Onsager's bound for Rg

In atomic units and in the continuum, 111 electrons around a fixed charge 111 have H = Σ (pᵢ²/2 − 111/rᵢ) + Σ 1/rᵢⱼ, with 6105 pairs. Bound the lowest energy E.

Final and intermediate bounds are rounded outwards (lower ones down, upper ones up), with their coefficients rounded in the safe direction. Gaps and percentages come from the printed numbers.

1. Bare shells. The repulsion is positive and can be dropped. The levels −12321/(2n²), with 2n² places each, fill as 2, 8, 18, 32, 50, 1, so E ≥ −(12321/2)·(2 + 8/4 + 18/9 + 32/16 + 50/25 + 1/36) = −494209/8 ≥ −61780.

2. Screened shells. Let v = δ/(e^(δr) − 1). Lowering the centrifugal 1/r² to v² + δv makes −111v solvable (Eckart), with levels −(111/n − nδ/2)²/2 for all ℓ < n. Once n²δ ≥ 222 a level counts as 0, which is higher. Their filled sum is at least
S = −(111 − δ/2)² − 4(111/2 − δ)² − 9(37 − 3δ/2)² − 16(111/4 − 2δ)² − 25(22.2 − 5δ/2)² = −61605 + 6105δ − 979δ²/4, if δ ≥ 37/6, which unbinds n = 6 and leaves 1 of the 111 at zero energy.
A cloud with potential Q(1/r − v) turns p²/2 − 111/r into Q/111 of the screened operator plus 1 − Q/111 of the bare one, and each is filled separately.

3. Onsager's inequality. The kernel (1 − e^(−μr))/r < 1/r is positive definite, and completing its square about a potential u(r)/r with u(0) = 0 gives Σ 1/rᵢⱼ ≥ Σ u(rᵢ)/rᵢ − ½∫(u′² + u″²/μ²)dr − 111μ/2. For u = Q(1 − rv) the integral term is Q²(δ + δ³/(5μ²))(15 − π²)/36, and (15 − π²)/36 < 1/7. The best μ/δ is near (4Q²/3885)^(1/3). Here and below, the rows show the best Q from a scan of integers, and a few others.
Q = 55, μ = 1.5δ: E ≥ (55/111)S − (56/111)·61780 − (3025/7 + 3025/(35·1.5²) + 111·1.5/2)δ ≥ −61700 + 2471δ − 121.3δ², at least −49120 for δ = 10.
Q = 83, μ = 1.9δ: E ≥ (83/111)S − (28/111)·61780 − (6889/7 + 6889/(35·1.9²) + 111·1.9/2)δ ≥ −61650 + 3420δ − 183.1δ², at least −45690 for δ = 9.3.
Q = 111, μ = 2.3δ: E ≥ S − (12321/7 + 12321/(35·2.3²) + 111·2.3/2)δ ≥ −61610 + 4150δ − 244.8δ², at least −44030 for δ = 8.5.

4. A trial state. For this bound, take the filling 1s² 2p⁶ 2s² 3d¹⁰ 3s² 3p⁶ 4f¹⁴ 4s² 4p⁶ 4d¹⁰ 5g¹⁸ 5s² 5p⁶ 5d¹⁰ 5f¹⁴ 6s¹, which needn't be the atom's own. Average over determinants and drop exchange. By Newton's theorem each pair repels by at most ⟨1/r⟩ of its later member, so each subshell sees a point charge Z* and can be hydrogenic. Within a nodeless one there is a further factor 1 − C(4n, 2n)/16ⁿ, at most 5/8 for 1s, 0.73 for 2p, 0.78 for 3d, 0.81 for 4f and 0.83 for 5g. Some combination of hydrogenic 1s, 2s, 3s, 4s, 5s and 6s is orthogonal to the 1s, 2s, 3s, 4s and 5s already chosen, and serves as 6s with energy at most −Z*²/72; likewise for 2s, 3s, 3p, 4s, 4p, 4d, 5s, 5p, 5d and 5f.
1s²: Z* = 111 − 5/16 = 110.6875, energy −2·110.6875²/2 ≤ −12251
2p⁶: Z* = 111 − 2 − 2.5·0.73 = 107.175, energy −6·107.175²/8 ≤ −8614
2s²: Z* = 111 − 8 − 0.5 = 102.5, energy −2·102.5²/8 ≤ −2626
3d¹⁰: Z* = 111 − 10 − 4.5·0.78 = 97.49, energy −10·97.49²/18 ≤ −5280
3s²: Z* = 111 − 20 − 0.5 = 90.5, energy −2·90.5²/18 ≤ −910
3p⁶: Z* = 111 − 22 − 2.5 = 86.5, energy −6·86.5²/18 ≤ −2494
4f¹⁴: Z* = 111 − 28 − 6.5·0.81 = 77.735, energy −14·77.735²/32 ≤ −2643
4s²: Z* = 111 − 42 − 0.5 = 68.5, energy −2·68.5²/32 ≤ −293
4p⁶: Z* = 111 − 44 − 2.5 = 64.5, energy −6·64.5²/32 ≤ −780
4d¹⁰: Z* = 111 − 50 − 4.5 = 56.5, energy −10·56.5²/32 ≤ −997
5g¹⁸: Z* = 111 − 60 − 8.5·0.83 = 43.945, energy −18·43.945²/50 ≤ −695
5s²: Z* = 111 − 78 − 0.5 = 32.5, energy −2·32.5²/50 ≤ −42
5p⁶: Z* = 111 − 80 − 2.5 = 28.5, energy −6·28.5²/50 ≤ −97
5d¹⁰: Z* = 111 − 86 − 4.5 = 20.5, energy −10·20.5²/50 ≤ −84
5f¹⁴: Z* = 111 − 96 − 6.5 = 8.5, energy −14·8.5²/50 ≤ −20
6s¹: Z* = 111 − 110 = 1, energy −1²/72 ≤ −0.013
The sum is −37826.013, and rounding up, E ≤ −37820.

Result: −44030 ≤ E ≤ −37820. Relative to the trial state's total binding, 37820, the gaps are 63.4% (no repulsion) and 16.4% (Onsager). Screening with Q = 111 closes 74.1% of the first gap.

Uncertified slack: at Q = 111 and δ = 8.5 the true one-particle levels are 1s² −5698, 2s² −1105, 2p⁶ −1099, 3s² −294, 3p⁶ −288, 3d¹⁰ −277, 4s² −58, 4p⁶ −53, 4d¹⁰ −43, 4f¹⁴ −27, 5s² −0.45, with 49 left near zero. They sum to about −26529, against S ≈ −27396, so step 2 loses 867. A numerical mean field with exchange gives −40077, which is 2257 below the trial bound. That leaves 3086 of the gap 6210 to Onsager's step and that estimate's own error.

Second case. Onsager's bound for Mc⁴⁺. 111 electrons around a fixed charge 115 have H = Σ (pᵢ²/2 − 115/rᵢ) + Σ 1/rᵢⱼ, with 6105 pairs.

1. Bare shells. The levels −13225/(2n²), with 2n² places each, fill as 2, 8, 18, 32, 50, 1, so E ≥ −(13225/2)·(2 + 8/4 + 18/9 + 32/16 + 50/25 + 1/36) ≥ −66310.

2. Screened shells. Their filled sum is at least
S = −(115 − δ/2)² − 4(115/2 − δ)² − 9(115/3 − 3δ/2)² − 16(115/4 − 2δ)² − 25(23 − 5δ/2)² = −66125 + 6325δ − 979δ²/4, if δ ≥ 115/18, which unbinds n = 6 and leaves 1 of the 111 at zero energy.

3. Onsager's inequality. The kernel (1 − e^(−μr))/r < 1/r is positive definite, and completing its square about a potential u(r)/r with u(0) = 0 gives Σ 1/rᵢⱼ ≥ Σ u(rᵢ)/rᵢ − ½∫(u′² + u″²/μ²)dr − 111μ/2. The best μ/δ is near (4Q²/3885)^(1/3).
Q = 55, μ = 1.5δ: E ≥ (11/23)S − (12/23)·66310 − (3025/7 + 3025/(35·1.5²) + 111·1.5/2)δ ≥ −66230 + 2471δ − 117.1δ², at least −53220 for δ = 11.
Q = 83, μ = 1.9δ: E ≥ (83/115)S − (32/115)·66310 − (6889/7 + 6889/(35·1.9²) + 111·1.9/2)δ ≥ −66180 + 3420δ − 176.7δ², at least −49640 for δ = 9.7.
Q = 111, μ = 2.3δ: E ≥ (111/115)S − (4/115)·66310 − (12321/7 + 12321/(35·2.3²) + 111·2.3/2)δ ≥ −66140 + 4150δ − 236.3δ², at least −47920 for δ = 8.8.
Q = 115, μ = 2.4δ: E ≥ S − (13225/7 + 13225/(35·2.4²) + 111·2.4/2)δ ≥ −66130 + 4236δ − 244.8δ², at least −47810 for δ = 8.7.

4. A trial state.
1s²: Z* = 115 − 5/16 = 114.6875, energy −2·114.6875²/2 ≤ −13153
2p⁶: Z* = 115 − 2 − 2.5·0.73 = 111.175, energy −6·111.175²/8 ≤ −9269
2s²: Z* = 115 − 8 − 0.5 = 106.5, energy −2·106.5²/8 ≤ −2835
3d¹⁰: Z* = 115 − 10 − 4.5·0.78 = 101.49, energy −10·101.49²/18 ≤ −5722
3s²: Z* = 115 − 20 − 0.5 = 94.5, energy −2·94.5²/18 ≤ −992
3p⁶: Z* = 115 − 22 − 2.5 = 90.5, energy −6·90.5²/18 ≤ −2730
4f¹⁴: Z* = 115 − 28 − 6.5·0.81 = 81.735, energy −14·81.735²/32 ≤ −2922
4s²: Z* = 115 − 42 − 0.5 = 72.5, energy −2·72.5²/32 ≤ −328
4p⁶: Z* = 115 − 44 − 2.5 = 68.5, energy −6·68.5²/32 ≤ −879
4d¹⁰: Z* = 115 − 50 − 4.5 = 60.5, energy −10·60.5²/32 ≤ −1143
5g¹⁸: Z* = 115 − 60 − 8.5·0.83 = 47.945, energy −18·47.945²/50 ≤ −827
5s²: Z* = 115 − 78 − 0.5 = 36.5, energy −2·36.5²/50 ≤ −53
5p⁶: Z* = 115 − 80 − 2.5 = 32.5, energy −6·32.5²/50 ≤ −126
5d¹⁰: Z* = 115 − 86 − 4.5 = 24.5, energy −10·24.5²/50 ≤ −120
5f¹⁴: Z* = 115 − 96 − 6.5 = 12.5, energy −14·12.5²/50 ≤ −43
6s¹: Z* = 115 − 110 = 5, energy −5²/72 ≤ −0.34
The sum is −41142.34, and rounding up, E ≤ −41140.

Result: −47810 ≤ E ≤ −41140. Relative to the trial state's total binding, 41140, the gaps are 61.2% (no repulsion) and 16.2% (Onsager). Screening with Q = 115 closes 73.5% of the first gap.

Uncertified slack: at Q = 115 and δ = 8.7 the true one-particle levels are 1s² −6122, 2s² −1191, 2p⁶ −1184, 3s² −320, 3p⁶ −314, 3d¹⁰ −301, 4s² −64, 4p⁶ −59, 4d¹⁰ −49, 4f¹⁴ −32, 5s² −0.78, with 49 left near zero. They sum to about −28686, against S ≈ −29623, so step 2 loses 937. A numerical mean field with exchange gives −43581, which is 2441 below the trial bound. That leaves 3292 of the gap 6670 to Onsager's step and that estimate's own error.